Ising model on the spinel cation lattice, with J₁, J₂, J₃, J₄ and h

The infinite spinel cation lattice has sites (1,1,−3), (3,−1,−1) of type A and (0,0,0), (2,2,0), (2,0,2), (0,2,2) of type B, repeated with periods (4,4,0), (4,0,4) and (0,4,4), with metric R² = x² + y² + z². Each site has a spin σ = ±1, and H = Σ J σᵢσⱼ − Σ h σᵢ, counting each pair once, with couplings labelled by symmetry class.

class | R² | example | pairs per site
1 | 8 | (0,0,0) to (2,2,0), B–B | 2
2 | 11 | (−3,1,1) to (0,0,0), A–B | 4
3 | 12 | (−1,3,−1) to (−3,1,1), A–A | 2/3
4 | 24 | (0,0,0) to (4,−2,2), B–B | 4

Bound the ground-state energy per site, E₀, for (J₁, J₂, J₃, J₄, h) = (−12, 1, 7, −3, 4), (4, −3, −2, 2, 1) and (−10, 3, −5, 10, 8).

With spatial averages M = ⟨σ⟩ and C = ⟨σᵢσⱼ⟩, the energy per site is E = 2J₁C₁ + 4J₂C₂ + (2/3)J₃C₃ + 4J₄C₄ − (1/3)hM_A − (2/3)hM_B. An inequality that holds in every state of a small cluster can be averaged over all the cluster's symmetry images. That makes it a linear constraint on these moments in any configuration, periodic or not. Below, a, b, c, … are the values on a cluster's sites, in order, and brackets give the classes of their pairs. Each step adds a constraint that the last optimum violates, and minimizes E again. The steps were picked from a wider search, with the final certificate known.

For (−12, 1, 7, −3, 4), E = −(4/3)M_A − (8/3)M_B − 24C₁ + 4C₂ + (14/3)C₃ − 12C₄. Term by term, E ≥ −146/3 at the moments (M_A, M_B, C₁, C₂, C₃, C₄) = (1, 1, 1, −1, −1, 1).
On the pair a (0,0,0), b (−3,1,1) [types BA; in class 2], L₁ = ⟨(1−a)(1−b)⟩ = 1 − M_A − M_B + C₂ ≥ 0. It was −2 at the last optimum; now linear programming gives E ≥ −46 at (−1, 1, 1, −1, −1, 1).
On (−1,3,−1), (−3,1,1) [types AA; in class 3], L₂ = ⟨(1+a)(1+b)⟩ = 1 + 2M_A + C₃ ≥ 0. It was −2; now E ≥ −134/3 at (0, 0, 1, −1, −1, 1).
On the triangle a (−1,3,−1), b (0,0,0), c (−3,1,1) [types ABA; ab, bc in class 2; ac in 3], ⟨(a+b+c)²⟩ = 3 + 4C₂ + 2C₃ ≥ 1, as the sum is odd, so L₃ = 1 + 2C₂ + C₃ ≥ 0. It was −2; now E ≥ −130/3 at (0, 1, 1, 0, −1, 1).
The certificate is E + 130/3 = (8/3)L₁ + (2/3)L₂ + (2/3)L₃ + 24(1 − C₁) + (10/3)(1 + C₃) + 12(1 − C₄), in which no term is negative. From above, a search of periodic cells suggests σ = −1 only where x ≡ 1 mod 4 (6-site cell). Per cell 0 of 12, 12 of 24, 4 of 4 and 0 of 24 pairs are antiparallel, which matches the optimum, so E₀ = −130/3.
Relative to the ordering energy (a uniformly random configuration’s energy minus this one’s), 130/3, the gap went 12%, 6.2%, 3.1%, 0, and dropping one constraint reopens it to 3.1% (L₁) or 3.1% (L₃). Dropping just L₂ costs nothing. For general couplings the multipliers are 2h/3 on L₁, h/6 on L₂, (6J₂ − h)/3 on L₃, −2J₁ on (1 − C₁), (4J₃ + h − 12J₂)/6 on (1 + C₃) and −4J₄ on (1 − C₄). Varying h alone, the proof holds for 0 ≤ h ≤ 6.

For (4, −3, −2, 2, 1), E = −(1/3)M_A − (2/3)M_B + 8C₁ − 12C₂ − (4/3)C₃ + 8C₄. With L₁ to L₃, E ≥ −91/3 at (1, 1, −1, 1, 1, −1).
On (0,0,0), (4,−2,2) [types BB; in class 4], L₄ = ⟨(1−a)(1−b)⟩ = 1 − 2M_B + C₄ ≥ 0. It was −2; now E ≥ −89/3 at (1, 0, −1, 1, 1, −1).
On the sites of L₁, L₅ = ⟨(1+a)(1−b)⟩ = 1 − M_A + M_B − C₂ ≥ 0. It was −1; now E ≥ −88/3 at (0, 0, −1, 1, 1, −1).
On (0,0,0), (−3,1,1), (0,2,2) [types BAB; ac in 1; ab, bc in 2], (a−b+c)² ≥ 1 gives L₆ = 1 + C₁ − 2C₂ ≥ 0. It was −2; now E ≥ −53/3 at (1, 0, −1, 0, 1, −1).
On (−4,2,−2), (0,0,0), (−2,4,2) [types BBB; all pairs in class 4], (a+b+c)² ≥ 1 gives L₇ = 1 + 3C₄ ≥ 0. It was −2; now E ≥ −112/9 at (2/3, 1/3, −1, 0, 1, −1/3).
On (0,0,0), (2,2,0), (2,0,2) [types BBB; all pairs in class 1], (a+b+c)² ≥ 1 gives L₈ = 1 + 3C₁ ≥ 0. It was −2; now E ≥ −101/9 at (1, 1/3, −1/3, 1/3, 1, −1/3).
On the regular tetrahedron a (0,0,0), b (2,2,0), c (2,0,2), d (0,2,2) [types BBBB; all pairs in class 1], ⟨(a+b+c+d−1)²⟩ = 5 − 8M_B + 12C₁ ≥ 1, so L₉ = 1 − 2M_B + 3C₁ ≥ 0. It was −2/3; now E ≥ −98/9 at (2/3, 0, −1/3, 1/3, 1, −1/3).
On the tetrahedron a (−4,2,−2), b (0,0,0), c (−3,1,1), d (−2,4,2) [types BBAB; ac, bc, cd in 2; ab, ad, bd in 4], ⟨(a+b−c+d+1)²⟩ = 5 − 2M_A + 6M_B − 6C₂ + 6C₄ ≥ 1, so L₁₀ = 2 − M_A + 3M_B − 3C₂ + 3C₄ ≥ 0. It was −2/3; now E ≥ −32/3 at (2/3, 1/3, −1/9, 4/9, 1, −1/3).
On (0,0,0), (−3,1,1), (−2,4,2) [types BAB; ab, bc in 2; ac in 4], (a−b+c)² ≥ 1 gives L₁₁ = 1 − 2C₂ + C₄ ≥ 0. It was −2/9, but (0, 0, −1/3, 1/3, 1, −1/3) still reaches −32/3.
On a (4,0,−4), b (6,0,−2), c (4,2,−2), d (3,−1,−1), e (4,−4,0), f (6,−2,0), g (0,0,0), k (8,0,0), l (2,2,0), m (4,4,0), o (5,1,1), p (4,−2,2), r (2,0,2), s (4,0,4) [types BBBABBBBBBABBB], add these lines, whose means follow the arrows:
  8(bc + bf + cl + fp + lr + pr) + 5(ab + ac + bk + cm + ef + ep + fk + gl + gr + lm + ps + rs) → 108C₁
  −8(ad + de + dg + ko + mo + os) − 12(bd + bo + cd + co + df + dl + dp + dr + fo + lo + op + or) → −192C₂
  12(bl + bp + cf + cr + fr + lp) + 5(af + al + be + bm + cg + ck + er + fs + gp + kp + ls + mr) → 132C₄
  4(br + cp + fl) − 2(ae + ag + eg + km + ks + ms) → 0, in a further class 6′, with R² = 32
Over 2¹⁴ states the least sum is −96, so L₁₂ = 8 + 9C₁ − 16C₂ + 11C₄ ≥ 0. It was −4; now E ≥ −8 at (1, 1/2, 0, 1/2, 1, 0).
The certificate is E + 8 = (3/11)L₅ + (1/22)L₆ + (31/66)L₉ + (8/11)L₁₂ + (2/33)(1 − M_A) + (4/3)(1 − C₃). Take σ = −1 only where x − y + z ≡ 4 mod 8 (6-site cell). Per cell 6 of 12, 6 of 24, 0 of 4 and 12 of 24 pairs are antiparallel, which matches the optimum, so E₀ = −8.
Relative to the ordering energy, 8, the gap went 279%, 271%, 267%, 121%, 56%, 40%, 36%, 33%, 33%, 0, and dropping one constraint reopens it to 1.1% (L₅), 4.7% (L₉) or 33% (L₁₂). Dropping just L₆ costs nothing. As C₁ = L₅ − (1/2)L₆ + (1/2)L₉ − (1 − M_A), any configuration within ε of E₀ has −(33/2)ε ≤ C₁ ≤ (11/3)ε.

For (−10, 3, −5, 10, 8), E = −(8/3)M_A − (16/3)M_B − 20C₁ + 12C₂ − (10/3)C₃ + 40C₄. With L₁ to L₁₂, E ≥ −446/9 at (−1/3, 1/3, 1, −1, 1, −1/3).
On (−2,−2,0), (0,0,0), (2,0,2) [types BBB; ab, bc in 1; ac in 4], (a−b+c)² ≥ 1 gives L₁₃ = 1 − 2C₁ + C₄ ≥ 0. It was −4/3; now E ≥ −326/9 at (−1/3, 1/3, 1/3, −1, 1, −1/3).
On the sites of L₁₁, (a+b+c)² ≥ 1 gives L₁₄ = 1 + 2C₂ + C₄ ≥ 0. It was −4/3; now E ≥ −30 at (1/3, 1/3, 1/3, −1/3, 1, −1/3).
On the sites of L₁₀, ⟨(a+b+c+d−1)²⟩ = 5 − 2M_A − 6M_B + 6C₂ + 6C₄ ≥ 1, so L₁₅ = 2 − M_A − 3M_B + 3C₂ + 3C₄ ≥ 0. It was −4/3; now E ≥ −254/9 at (1, −1/3, 1/3, −1/3, 1, −1/3).
On a (0,−2,−2), b (6,0,−2), c (6,−2,0), d (0,0,0), e (2,2,0), f (4,−2,2), g (2,0,2) [types BBBBBBB; ad, bc, cf, de, dg, eg, fg in 1; ae, ag, be, bf, cg, df, ef in 4; af, bg, ce in 6′; ab, ac, bd, cd in a further class 7, with R² = 40], ⟨(a+b−c+d+e+2f−g+1)²⟩ = 11 + 8M_B − 10C₁ + 16C₄ ≥ 1, so L₁₆ = 5 + 4M_B − 5C₁ + 8C₄ ≥ 0. It was −2/3; now E ≥ −250/9 at (1/2, −1/6, 1/3, −1/3, 1, −1/3).
On a (−2,−2,0), b (0,0,0), c (−4,−2,2), d (2,0,2), e (0,2,2) [types BBBBB; ab, ac, bd, be, de in 1; ad, ae, bc in 4; ce in 6′; cd in 7], ⟨(a−b−c+d+e)²⟩ = 5 − 6C₁ + 6C₄ − 2C₆′ − 2C₇ ≥ 1, so 2 − 3C₁ + 3C₄ − C₆′ − C₇ ≥ 0. On a (0,0,0), b (−4,4,0), c (−3,1,1), d (−6,0,2), e (−2,2,4) [types BBABB; ac, bc, cd, ce in 2; ae, bd, be, de in 4; ab in 6′; ad in 7], ⟨(a+b+c+d+e)²⟩ = 5 + 8C₂ + 8C₄ + 2C₆′ + 2C₇ ≥ 1, so 2 + 4C₂ + 4C₄ + C₆′ + C₇ ≥ 0. Adding these two cancels C₆′ and C₇ and leaves L₁₇ = 4 − 3C₁ + 4C₂ + 7C₄ ≥ 0. It was −2/3; now E ≥ −244/9 at (1, −1/6, 1/3, −1/6, 1, −1/3).
On a (−4,0,−4), b (−2,2,−4), c (0,−2,−2), d (−2,0,−2), e (−4,2,−2), f (−6,4,−2), g (−2,−2,0), k (0,0,0), l (−6,2,0), m (2,2,0), o (−4,4,0), p (−2,6,0), r (2,0,2), s (0,2,2), t (−2,4,2), u (−4,6,2), v (−2,2,4), w (0,4,4) [types BBBBBBBBBBBBBBBBBB], add:
  a + b + c + f + g + l + m + p + r + u + v + w → 12M_B
  ab + cg + fl + mr + pu + vw − (ad + ae + bd + be + cd + ck + dg + ef + el + fo + gk + km + kr + lo + ms + op + ou + pt + rs + sv + sw + tu + tv + tw) − 4(de + dk + eo + ks + ot + st) → −42C₁
  3(do + ds + ek + et + kt + os) + ac + af + ag + al + bc + bf + bk + bo + cm + cr + dl + dm + eg + ep + fp + fu + gr + gs + kv + lt + lu + mt + mw + ov + ps + pw + rv + rw + uv + uw → 48C₄
  bm + bp + gl + gv + lv + mp − 2(dt + es + ko) → 0, in class 6′
Over 2¹⁸ states the least sum is −30, so L₁₈ = 5 + 2M_B − 7C₁ + 8C₄ ≥ 0. It was −1/3; now E ≥ −80/3 at (1/2, 0, 1/3, −1/6, 1, −1/3).
The certificate is E + 80/3 = (7/2)L₇ + (23/6)L₁₃ + (8/3)L₁₅ + L₁₇ + (4/3)L₁₈ + (10/3)(1 − C₃). Take σ = −1 only where y ≡ 0, 2 mod 8 (12-site cell). Per cell 8 of 24, 24 of 48, 0 of 8 and 32 of 48 pairs are antiparallel, and the moments are (1, 0, 1/3, 0, 1, −1/3), so −80/3 ≤ E₀ ≤ −26. The gap, 2/3, comes from L₁₇ = 2/3. The search did not close it.
Relative to the ordering energy, 26, the gap went 91%, 39%, 15%, 8.5%, 6.8%, 4.3%, 2.6%, and dropping one constraint widens it to 10% (L₇), 5.4% (L₁₃), 9.4% (L₁₅), 5.1% (L₁₇) or 4.3% (L₁₈). The simpler choice of σ = −1 only where x ≡ 2 mod 4 (6-site cell) has moments (1, 0, −1/3, 0, 1, −1/3), so the certificate's nonzero terms are L₁₃ = 4/3, L₁₇ = 8/3 and L₁₈ = 14/3, and it lies (23/6)·(4/3) + 8/3 + (4/3)·(14/3) = 14 above the lower bound.

The searches whose results were kept took 2 s.